The order of 4 forms of CH₂S, by two-sided energy bounds

A. Thioformaldehyde, H₂CS, is planar (yz), with C–S in that order along the twofold axis z. It has C–H = 1.10 Å, C–S = 1.61 Å and ∠HCS = 123°. Its state is the lowest ¹A₁ in C₂v, from 6a₁² 2b₂² 7a₁² 2b₁² 3b₂².
B. Thioformaldehyde, H₂CS, is planar (yz), with C–S in that order along the twofold axis z. It has C–H = 1.09 Å, C–S = 1.70 Å and ∠HCS = 120°. Its state is the lowest ³A₂ in C₂v, from 6a₁² 2b₂² 7a₁² 2b₁² 3b₂¹ 3b₁¹.
C. HCSH is a chain H–C–S–H′ with dihedral angle τ (0° is cis), with z pointing from C to S and H in the yz plane on the +y side. It has C–H = 1.11 Å, C–S = 1.64 Å, S–H′ = 1.40 Å, ∠HCS = 112°, ∠H′SC = 111° and τ = 0°. Its state is the lowest ¹A′ in Cs, from 7a′² 8a′² 9a′² 2a″² 10a′².
D. HCSH is a chain H–C–S–H′ with dihedral angle τ (0° is cis), with z pointing from C to S and H in the yz plane on the +y side. It has C–H = 1.12 Å, C–S = 1.67 Å, S–H′ = 1.37 Å, ∠HCS = 102°, ∠H′SC = 101° and τ = 180°. Its state is the lowest ¹A′ in Cs, from 7a′² 8a′² 9a′² 2a″² 10a′².

At each geometry Ĥ is the Coulomb Hamiltonian of 10 electrons (14 more are frozen) in 9 orbitals: the highest occupied orbitals of restricted Hartree–Fock in cc-pVTZ, and the virtual combinations that complete the STO-3G space by largest overlap. Its rounded integrals define a finite-basis problem, not the continuum one. Bound the energy differences, in mEh, from k Lanczos steps on each Hartree–Fock (HF) determinant. Bounds are rounded outwards. Widths are taken from the printed bounds; other table entries, intermediate steps and diagnostics use unrounded values.

As exceptions, Ritz differences, bounds on differences and percentages based on them come from bounds that are already rounded. The percentage after “at least” is rounded down.

Count each spectrum from its own HF energy (−436.556 Eh for A), so that the first Lanczos element is a₁ = 0. Later diagonal elements are a_k, and off-diagonal ones b_k. β is the second level rounded down, proved by an untimed Cholesky factorization of the whole matrix with its lowest state lifted. Percentages are the largest uncertified weights of excitations.
form | HF energy | states | second level | β | largest part of b₁² | b₁ | a₂ | b₂
A | 0 | 1408 | 84% 2b₁ → 3b₁ | 261 | 12% 7a₁ 2b₁ → 3b₁ 8a₁ | 349.17 | 1702.27 | 706.80
B | 40.92968 | 1892 | 77% 2b₁ → 3b₁ | 169 | 16% 2b₂² → 4b₂² | 283.82 | 1752.01 | 560.61
C | 71.74093 | 2744 | 68% 2a″ → 3a″ | 229 | 8.3% 9a′ 2a″ → 3a″ 12a′ | 312.39 | 1551.29 | 652.37
D | 68.00289 | 2744 | 71% 2a″ → 3a″ | 228 | 10% 9a′ 2a″ → 3a″ 12a′ | 308.22 | 1526.94 | 638.18

The lowest Ritz value U is an upper bound, and Temple's U − σ²/(β − U) a lower one. Lehmann's, the best from the same moments, is the lowest level after adding the diagonal element that makes β an eigenvalue. Take k = 2. For A, U = 1702.27/2 − √(1702.27²/4 + 349.17²) ≈ −68.84, with the residual σ = 706.80×68.84/√(349.17² + 68.84²) = 136.72, so Temple gives −68.84 − 136.72²/329.84 ≈ −126. Lehmann's extra element is 261 + 706.80²/(1702.27 − 261 + 349.17²/261) = 522.8, which gives −117.4. For B, U = 1752.01/2 − √(1752.01²/4 + 283.82²) ≈ −44.83, with the residual σ = 560.61×44.83/√(283.82² + 44.83²) = 87.47, so Temple gives −44.83 − 87.47²/213.83 ≈ −80.7. Lehmann's extra element is 169 + 560.61²/(1752.01 − 169 + 283.82²/169) = 321.6, which gives −77.4.

To enclose the difference between B and A (uncertified, 72.10), start from that of the HF energies, add a bound on the first one's correlation energy, and subtract the opposite bound on the second's. The correlation energies shown use Lehmann's bound:
k | ms | correlation, A | correlation, B | Ritz difference (no bound) | Temple | Lehmann | width/difference
1 | 7 | [−467.2, 0] | [−476.7, 0] | 40.9 | [−435.8, 508.2] | [−435.8, 508.2] | 13
2 | 14 | [−117.4, −68.8] | [−77.4, −44.8] | 64.9 | [29.0, 121.7] | [32.3, 113.6] | 1.1
3 | 22 | [−89.5, −76.7] | [−56.3, −48.1] | 69.53 | [58.1, 88.4] | [61.3, 82.4] | 0.29
4 | 30 | [−84.3, −79.3] | [−52.1, −49.3] | 70.93 | [66.4, 80.7] | [68.1, 76.0] | 0.11
6 | 46 | [−81.95, −80.98] | [−50.45, −49.89] | 72.02 | [70.54, 74.56] | [71.45, 72.99] | 0.021
8 | 63 | [−81.53, −81.32] | [−50.30, −50.14] | 72.11 | [71.26, 72.59] | [71.94, 72.32] | 0.0053
10 | 79 | [−81.448, −81.402] | [−50.275, −50.246] | 72.09 | [71.920, 72.229] | [72.056, 72.132] | 0.0011

Against the uncertified −81.44 and −50.27, the printed upper bounds at k = 4 are off by 2.14 and 0.97, which cancel to 1.17 in their difference. In the enclosure they add, along with Lehmann's 2.86 and 1.83, to 7.8 before its own rounding. The first row to prove that B lies above A is k = 2. Correlation within this space raises the difference by at least 76%.

form | largest weights (uncertified) | correlation, k = 10 | above A | kJ/mol | CCSD(T), kJ/mol
A | 93% RHF and 2.8% 2b₁² → 3b₁² | [−81.448, −81.402] | 0 | 0 | 0
B | 96% ROHF | [−50.275, −50.246] | [72.056, 72.132] | [189.18, 189.39] | 176.9
C | 93% RHF | [−72.734, −72.688] | [80.408, 80.501] | [211.11, 211.36] | 203.7
D | 93% RHF | [−71.175, −71.131] | [78.229, 78.320] | [205.39, 205.63] | 196.7

No other symmetry of the same spin in this space falls below these bounds. The last column, uncertified, correlates the valence electrons in all of cc-pVTZ. It puts B 6.5% below the middle of its interval, an effect of the small space that the bounds do not cover.